Intermediate Hamiltonians for the field of a Gaussian charge

In the continuum in three dimensions, H = −½∇² + V(r) in atomic units, with V(r) = −erf(r)/r. Bound the lowest level E with ℓ = 2, by splitting off a solvable Coulomb Hamiltonian H₀ and projecting the rest on N functions. Errors, in brackets, are relative to the binding energy.

Bounds are rounded outwards (lower ones down, upper ones up), and the Sturmians' κ and Z in the safe direction. Errors come from the printed numbers.

Write H = H₀ + W with W > 0. By Cauchy–Schwarz, W ≥ Σ|i⟩(B⁻¹)ᵢⱼ⟨j| for any N functions, where Bᵢⱼ = ⟨i|1/W|j⟩. Bazley takes H₀'s lowest eigenstates, so the levels are bounded below by those of an N×N matrix, but capped at the first level of H₀ that is left out. Ritz's upper bound uses ⟨i|W|j⟩ in place of B⁻¹. Integrals and eigenvalues are enclosed in interval arithmetic, and errors are measured from the middle of a validated node count's interval. The tables give that matrix's lowest eigenvalue, the cap, and the resulting bounds.

For ℓ = 2, −0.055546328 < E < −0.055546327, and the next level is between −0.031245 and −0.031244. The base potential −1.05/r leaves W = 1.05/r − erf(r)/r. H₀'s levels begin −49/800, −441/12800 and −0.02205, and its first two reduced radial functions are r³e^(−7r/20) and (1 − 7r/80)r³e^(−21r/80). In the first, ⟨1/W⟩ ≈ 199.9926, whose inverse 0.00500019 replaces ⟨W⟩ ≈ 0.00584611. For N = 2, with normalized functions, B ≈ [[199.9926, −64.45051], [−64.45051, 399.9957]] and B⁻¹ ≈ [[0.00527404, 0.000849796], [0.000849796, 0.00263695]].
N | matrix's lowest | cap | lower | Ritz | lower, next level
1 | −0.056250 | −441/12800 | −0.05625 (1.3%) | −0.05540 (0.26%) | −0.0345 (10%)
2 | −0.056006 | −0.02205 | −0.05601 (0.83%) | −0.055490 (0.10%) | −0.03179 (1.7%)
3 | −0.055930 | −49/3200 | −0.05593 (0.69%) | −0.055506 (0.073%) | −0.03163 (1.2%)
4 | −0.055895 | −9/800 | −0.05590 (0.64%) | −0.055513 (0.060%) | −0.03157 (1.0%)
6 | −0.055863 | −49/7200 | −0.05587 (0.58%) | −0.055518 (0.051%) | −0.03153 (0.91%)

The deeper base −2.9/r, tuned for N = 6, has the levels −841/1800, −841/3200 and −0.1682. In its lowest state, ⟨1/W⟩ ≈ 1.904304, whose inverse 0.525126 replaces ⟨W⟩ ≈ 0.615454. For N = 2, with normalized functions, B ≈ [[1.904304, −0.6149736], [−0.6149736, 3.810589]] and B⁻¹ ≈ [[0.553999, 0.0894074], [0.0894074, 0.276856]].
N | matrix's lowest | cap | lower | Ritz | lower, next level
1 | 0.0579 | −841/3200 | −0.263 (373%) | 0.149 (368%) | −0.263 (742%)
2 | −0.04611 | −0.1682 | −0.169 (204%) | −0.0410 (26%) | −0.169 (441%)
3 | −0.055207 | −841/7200 | −0.1169 (110%) | −0.05487 (1.2%) | −0.1169 (274%)
4 | −0.05555401 | −841/9800 | −0.0859 (55%) | −0.055532 (0.026%) | −0.0859 (175%)
6 | −0.05555507 | −841/16200 | −0.0555551 (0.016%) | −0.055534 (0.022%) | −0.0520 (66%)
The cap sets the lower bound on E at N = 1, 2, 3 and 4.

Bound Coulomb states are not complete, but the Sturmians Sₙ, which are r³ e^(−κr) times Laguerre polynomials orthonormal in the weight 1/r, are. With a base −Z/r, they make H₀ + ½κ² diagonal, with entries κ(n + 3) − Z for n = 0, 1, …. Projecting W on Sₙ/r then proves E ≥ −½κ² if that diagonal plus B⁻¹ is positive, and no omitted entry is negative. Any Z ≥ 1 keeps W positive, and Z is taken about as large as the omitted entries allow. The Ritz column uses its own κ, at which −½κ² is its result. For N = 1, κ = 0.33331 and Z = 1.33 give the entries −0.33007 and 0.00324, and B⁻¹ ≈ 0.33007028 lifts the first to 2.8×10⁻⁷. For N = 2, κ = 0.3333079 and Z = 1.66 give the entries −0.6600763, −0.3267684 and 0.0065395. Then B ≈ [[1.514976082, −0.0003605316564], [−0.0003605316564, 1.514408031]], and the sum [[1.649×10⁻⁷, 0.0001571], [0.0001571, 0.3336]] has determinant 3.0×10⁻⁸.
N | κ | Z | lower | Sturmian Ritz | time
1 | 0.33331 | 1.33 | −0.0555478 (0.0027%) | −0.05554603 (0.00054%) | 0.1 s
2 | 0.3333079 | 1.66 | −0.05554708 (0.0014%) | −0.05554604 (0.00052%) | 0.4 s
3 | 0.3333071 | 1.99 | −0.05554682 (0.00089%) | −0.05554605 (0.00050%) | 0.6 s
From below, one Sturmian beats the best result with six bound states.